A one-dimensional cluster A₃B₂ with contact forces

The real line holds three bosons A of mass 1 and two bosons B of mass 5. H = Σpᵢ²/2mᵢ + Σgᵢⱼδ(xᵢ − xⱼ) over ten pairs (ħ = 1), where g(AA) = 0, g(AB) = −3 and g(BB) = 1. Is A₃B₂ stable, and where is the bottom E of its spectrum?

Decimal bounds, including those on the margin of stability, are rounded outwards (lower ones down, upper ones up). Percentages come from the printed bounds.

A pair of reduced mass μ has the cusp exp(−κ|x|), with κ = −μg: κ(AA) = 0 × 1/2 = 0, κ(AB) = 3 × 5/6 = 5/2 and κ(BB) = −1 × 5/2 = −5/2. So AB is bound at −½ × 5/2 × 3 = −15/4.

Hall–Post: the internal kinetic energy is the sum of the pairs' relative ones with weights (mᵢ + mⱼ)/13, and each weight divides that pair's energy. Dropping the BB repulsion leaves E ≥ −6 × (15/4)/(6/13) = −195/4 = −48.7500.

Barta: E is at least the least Hψ/ψ of any positive ψ. The product ψ of the ten cusps cancels every δ, and decays in each gap at the rate a = Σκ of the pairs spanning it. With vᵢ = −∂ᵢ ln ψ/mᵢ, the six orderings up to reflection have
ordering | a | v | Hψ/ψ = −Σ½mv² | probability
AAABB | 5, 10, 15, 5 | −5, −5, −5, 2, 1 | −25/2 − 25/2 − 25/2 − 10 − 5/2 = −50 | 1/19
AABAB | 5, 10, 5, 5 | −5, −5, 1, 0, 1 | −25/2 − 25/2 − 5/2 − 5/2 = −30 | 3/19
AABBA | 5, 10, 5, 5 | −5, −5, 1, 0, 5 | −25/2 − 25/2 − 5/2 − 25/2 = −40 | 3/19
ABAAB | 5, 5, 5, 5 | −5, 0, 0, 0, 1 | −25/2 − 5/2 = −15 | 6/19
ABABA | 5, 5, 5, 5 | −5, 0, 0, 0, 5 | −25/2 − 25/2 = −25 | 3/19
BAAAB | 5, 5, 5, 5 | −1, 0, 0, 0, 1 | −5/2 − 5/2 = −5 | 3/19
The least value, in AAABB, proves E ≥ −50. The probabilities go as 1/Πa, halved for ABABA and BAAAB with no separate mirror image, and averaging gives E ≤ −440/19 ≤ −23.1578.

The v need not be a gradient. Squaring ∂ᵢ + mᵢvᵢ proves E ≥ −max Σ½mv² whenever the separation speeds of two neighbours, before and after their exchange, add up to at least −2g: 0 for AA, 6 for AB and −2 for BB. The optimum rounds to this, with v reversed and negated in mirror images.
ordering | v | Σ½mv²
AAABB | −3.79, −3.79, −3.79, 1.64, 0.64 | 29.29415
AABAB | −4.53, −4.53, −0.12, 0.45, 1.85 | 29.2144
AABBA | −4.16, −4.16, 0.88, −0.12, 4.48 | 29.3128
ABAAB | −4.93, −1.35, 0.24, 0.24, 2.24 | 29.3103
ABABA | −4.96, −0.96, 0, 0.96, 4.96 | 29.2096
BAAAB | −2.42, 0, 0, 0, 2.42 | 29.282
In AABBA, for instance, AA has 2 × 0 = 0, AB has 5.04 + 0.96 = 6 with ABABA, BB has 2 × (−1) = −2 and BA has 4.6 + 1.4 = 6 with AABAB. Hence E ≥ −29.3128.

For an upper bound, let the rate in a gap depend freely on the two groups that it separates: a = 4.7 for A–A₂B₂, 8 for B–A₃B, 9.2 for A₂–AB₂, 7.9 for AB–A₂B and 13.6 for B₂–A₃.
ordering | probability | v | Σ½mv² | contacts Σga
AAABB | 0.1005 | −4.7, −4.5, −4.4, 1.12, 1.6 | 40.39 | −40.8 + 8 = −32.8
AABAB | 0.1730 | −4.7, −4.5, 0.26, −0.1, 1.6 | 27.74 | −27.6 − 23.7 − 24 = −75.3
AABBA | 0.2944 | −4.7, −4.5, 0.26, 0.64, 4.7 | 33.41 | −27.6 + 7.9 − 14.1 = −33.8
ABAAB | 0.2015 | −4.7, −0.64, 0, −0.1, 1.6 | 18.47 | −14.1 − 23.7 − 24 = −61.8
ABABA | 0.1714 | −4.7, −0.64, 0, 0.64, 4.7 | 24.14 | −14.1 − 23.7 − 23.7 − 14.1 = −75.6
BAAAB | 0.0592 | −1.6, 0.1, 0, −0.1, 1.6 | 12.81 | −24 − 24 = −48
The unrounded entries give E ≤ −27.2135, and sums of 3, 8 and 24 such functions, with identical particles told apart and then symmetrized, give −27.6424, −27.7911 and −27.8967 (5.1 s).

Against E ≤ −27.8967, relative gaps are 75% for Hall–Post, 79% for Barta and 4.9% for the unrounded v, whose bound is −29.2759 (20 ms). Dropping the BB repulsion lowers that to −31.932. Uncertified, the optimum's multipliers (and the trial state) give probability 0.360 (0.303) to AABBA, 0.175 (0.187) to AABAB and 0.136 (0.180) to ABAAB, the trial state's three likeliest orderings, while ⟨δ⟩ is 2.07 (2.04) for AA, 3.36 (3.24) for AB and 1.88 (2.79) for BB.

The same bound on the fragments gives thresholds of at least −18.6645 for A + A₂B₂, at least −11.3982 for B + A₃B, at least −11.3029 for AB + A₂B, at least −9.0325 for A₂ + AB₂ and 0 for B₂ + A₃. So A₃B₂ is stable, by at least 9.2322, or about 33% of |E|.